Ground state of a quantum graph with two independent loops and five Dirichlet ends

The wires are AB, AC, BC, BD, DE, DL, EF, EH, FG, GI, GJ, IK, IL, AO, CO, DO, FO, LO of length 1. On each, the Hamiltonian is −d²/dx². At an end marked O, ψ = 0. At the vertices A to L, ψ is continuous and its outgoing slopes add up to zero. Bound the lowest level λ₁.

Bounds are rounded outwards (lower ones down, upper ones up), and the tabulated energies are rounded up. Gaps come from the printed bounds.

The total length is 18, and cutting EH, GJ or IK would isolate a part from O, so rearrangement onto an interval with one free end gives λ₁ ≥ π²/1296 ≥ 0.00761.

The torsion function w solves −w″ = 1. Its vertex values, named after the vertices, obey Σ(own − neighbour's)/ℓ = Σℓ/2, summed over a vertex's wires, of lengths ℓ:

6A − 2B − 2C = 3
−2A + 6B − 2C − 2D = 3
−2A − 2B + 6C = 3
−B + 4D − E − L = 2
−2D + 6E − 2F − 2H = 3
−2E + 6F − 2G = 3
−2F + 6G − 2I − 2J = 3
−2E + 2H = 1
−2G + 6I − 2K − 2L = 3
−2G + 2J = 1
−2I + 2K = 1
−2D − 2I + 6L = 3

So (A, B, C, D, E, F, G, H, I, J, K, L) = (14, 19, 14, 20, 28, 24, 35, 31, 34, 38, 37, 21)/6.

wire | ℓ | w, with x from the first end | maximum | ∫w | ∫w²
AB | 1 | 7/3 + 4x/3 − x²/2 | 19/6 at B | 17/6 | 8.09
AC | 1 | 7/3 + x/2 − x²/2 | 59/24 at x = 1/2 | 29/12 | 5.84
BC | 1 | 19/6 − x/3 − x²/2 | 19/6 at B | 17/6 | 8.09
BD | 1 | 19/6 + 2x/3 − x²/2 | 61/18 at x = 2/3 | 10/3 | 11.11
DE | 1 | 10/3 + 11x/6 − x²/2 | 14/3 at E | 49/12 | 16.82
DL | 1 | 10/3 + 2x/3 − x²/2 | 32/9 at x = 2/3 | 7/2 | 12.25
EF | 1 | 14/3 − x/6 − x²/2 | 14/3 at E | 53/12 | 19.55
EH | 1 | 14/3 + x − x²/2 | 31/6 at H | 5 | 25.02
FG | 1 | 4 + 7x/3 − x²/2 | 35/6 at G | 5 | 25.28
GI | 1 | 35/6 + x/3 − x²/2 | 53/9 at x = 1/3 | 35/6 | 34.03
GJ | 1 | 35/6 + x − x²/2 | 19/3 at J | 37/6 | 38.05
IK | 1 | 17/3 + x − x²/2 | 37/6 at K | 6 | 36.02
IL | 1 | 17/3 − 5x/3 − x²/2 | 17/3 at I | 14/3 | 22.17
AO | 1 | 7/3 − 11x/6 − x²/2 | 7/3 at A | 5/4 | 2.02
CO | 1 | 7/3 − 11x/6 − x²/2 | 7/3 at C | 5/4 | 2.02
DO | 1 | 10/3 − 17x/6 − x²/2 | 10/3 at D | 7/4 | 3.99
FO | 1 | 4 − 7x/2 − x²/2 | 4 at F | 25/12 | 5.68
LO | 1 | 7/2 − 3x − x²/2 | 7/2 at L | 11/6 | 4.38

For a positive function, the least value of −w″/w is a lower bound (Barta), so λ₁ ≥ 1/max w ≥ 0.1578. As a trial state, w gives λ₁ ≤ ∫w/∫w² ≈ 64.25/280.4, at most 0.2292.

Grounding one more vertex (ψ = 0 there) gives a lowest level of at most λ₂. The new torsion function peaks at 6.144 for A, 5.887 for B, 6.144 for C, 5 for D, 67/14 for E, 25/6 for F, 86/25 for G, 5.470 for H, 3.820 for I, 4.198 for J, 4.418 for K and 9/2 for L. With G grounded it has A = 21/10, B = 27/10, C = 21/10, D = 12/5, E = 147/50, F = 37/25, H = 86/25, I = 99/50, J = 1/2, K = 62/25, L = 49/25 and peaks at H, so Barta gives λ₂ ≥ 0.290.

With more digits, the energy of w is 64.250/280.41 ≈ 0.22913, and its variance is 18/280.41 − 0.22913² ≈ 0.01169. Temple's bound is 0.22913 − 0.01169/(0.29 − 0.22913), so λ₁ ≥ 0.0370, no better than Barta's 0.1578. Each further step solves −v″ = w and replaces w by v. The table gives its energy and variance, and Temple's bound both with λ₂ ≥ 0.29 and with λ₂ ≥ 0.533, which an exact count of levels proves.

step | upper | variance | lower, with 0.29 | with 0.533 | smaller gap/upper | time so far
1 | 0.22913 | 0.01169 | 0.0370 | 0.1906 | 17% | <1 ms
2 | 0.21573 | 0.000775 | 0.2052 | 0.2132 | 1.2% | 3 ms
3 | 0.21379 | 0.000116 | 0.21226 | 0.21342 | 0.17% | 5 ms
4 | 0.213489 | 1.8×10⁻⁵ | 0.213253 | 0.213432 | 0.027% | 7 ms